O(4) quantum rotors on the two-leg ladder

Each site of the infinite two-leg ladder has a unit vector n with 4 components, whose squared angular momentum L² has levels l(l + 2). A site has 2 leg bonds and 1 rung bond.
H = ½ Σ L_i² − (3/2) Σ_leg n_i·n_j − (3/8) Σ_rung n_i·n_j.
Bound the ground-state energy per site, e.

Bounds are rounded outwards (lower ones down, upper ones up). Gaps come from the printed bounds.

Write the coupling as −(27/16)n·γn, where the matrix γ has 4/9 on leg bonds and 1/9 on rung bonds. Then −1 ≤ γ ≤ 1, and dropping L² gives e ≥ −27/16. Next give each bond the share |γ_ij| of its ends' kinetic energy. Its ground state is rotation invariant, and there it is |γ_ij| times the pendulum L² − (27/8) cos θ, with cos θ = n_i·n_j, which is tridiagonal on the zonal harmonics C_l, since cos θ C_l = ((l + 2)C_(l+1) + l C_(l−1))/(2l + 2). Its off-diagonal entries are negative, so putting any positive numbers in place of the C_l bounds it by the least ratio of a row's value to its C_l. Successive ratios C_l/C_(l−1) = 0.242, 0.131, 0.0924, 1, 1, … give at least −0.8186. The shares add up to ½ per site, so e ≥ −0.410.

Completing a square gives L_i² ≥ div F_i − F_i² for any tangent field F_i. For a matrix B = b(γ), let F_i be the part of (Bn)_i tangent to the sphere, and s = n_i·(Bn)_i. Then L_i² ≥ 3(B_ii − s) + s² − (Bn)_i², and s² − 3s ≥ −9/4. What is left of H is a quadratic form in unit vectors, which its extreme eigenvalue bounds, so
e ≥ (3/2) tr b − 9/8 − ½ max(b² + (27/8)γ),
with the trace taken per site and the maximum over −1 ≤ γ ≤ 1. Closed walks, with steps u = 4/9 and v = 1/9, give tr γ² = 2u² + v² = 11/27, tr γ⁴ = 6u⁴ + 12u²v² + v⁴ = 1729/6561 and tr γ⁶ = 20u⁶ + 90u⁴v² + 30u²v⁴ + v⁶ ≈ 0.198, while tr γ = tr γ³ = tr γ⁵ = 0.
b = 1.909 − 0.884γ has tr b = 1.909 and b² + (27/8)γ = 3.644281 − 0.000112γ + 0.781456γ² ≤ 4.4259, so e ≥ −0.475.
b = 1.985 − 0.931γ − 0.251γ² has tr b ≈ 1.88274 and b² + (27/8)γ = 3.940225 − 0.32107γ − 0.129709γ² + 0.467362γ³ + 0.063001γ⁴ ≤ 4.0199, so e ≥ −0.311.
b = 1.967 − 0.858γ − 0.27γ² − 0.136γ³ has tr b = 1.857 and b² + (27/8)γ = 3.869089 − 0.000372γ − 0.326016γ² − 0.071704γ³ + 0.306276γ⁴ + 0.07344γ⁵ + 0.018496γ⁶ ≤ 3.8693, so e ≥ −0.275.
The spherical model's b = √(3.649 − (27/8)γ) has tr b ≥ 1.8025 by Gauss quadrature, so e ≥ −0.246.

From above, independent rotors with |ψ|² = exp(κ cos θ) have ⟨cos θ⟩ = m(κ) = I₂(κ)/I₁(κ) and energy (3/8)κm − (27/16)m². At κ = 1.2, m = 0.2835 and e ≤ −0.008. Let h = (27/8)γn. The Jastrow state |ψ|² = exp(½β Σ n·h) has, by parts, the energy ((3/8)β − ½)⟨n·h⟩. Take β = 0.57. Given the neighbours, n·h has the mean |h|m(β|h|). As m(x)/x falls, |h| ≤ 27/8, and ⟨h²⟩ ≥ 297/64 by Griffiths' inequality, ⟨n·h⟩ ≥ (11/8)m(1.92375) ≥ 0.5782, and e ≤ −0.165. If |ψ|² is the distribution of the directions of correlated Gaussian vectors, the bound is only −0.148.

The table collects the lower bounds, by the degree of b. Gaps to −0.165 are relative to the best trial state's |e|, 0.165.
method | e ≥ | gap | seconds
single bonds | −0.410 | 148% | –
degree 1 | −0.475 | 188% | 0.006
degree 2 | −0.311 | 88% | 0.01
degree 3 | −0.275 | 67% | 0.01
degree 5 | −0.252 | 53% | 0.02
degree 8 | −0.247 | 50% | 0.05
square root | −0.246 | 49% | 0.2
So −0.246 ≤ e ≤ −0.165. Second-order perturbation theory gives −(9/4 + 1/2 × 9/64)/12 ≈ −0.193, which isn't excluded. Spin waves give −27/16 + 3/2 × 1.701 ≈ 0.86, above a trial state.

With the coupling scaled, and the better lower bound's gap relative to the size of the upper bound:
factor | e ≥ (bonds) | e ≥ (square root) | e ≤ | state | gap
1/8 | −0.00741 | −0.00403 | −0.00301 | Jastrow | 34%
1/4 | −0.0294 | −0.0161 | −0.0119 | Jastrow | 35%
1/2 | −0.1140 | −0.0636 | −0.0460 | Jastrow | 38%
2 | −1.29 | −0.90 | −0.57 | Gaussian | 58%
4 | −3.53 | −2.78 | −2.21 | product | 26%
16 | −19.88 | −17.93 | −16.92 | product | 6.0%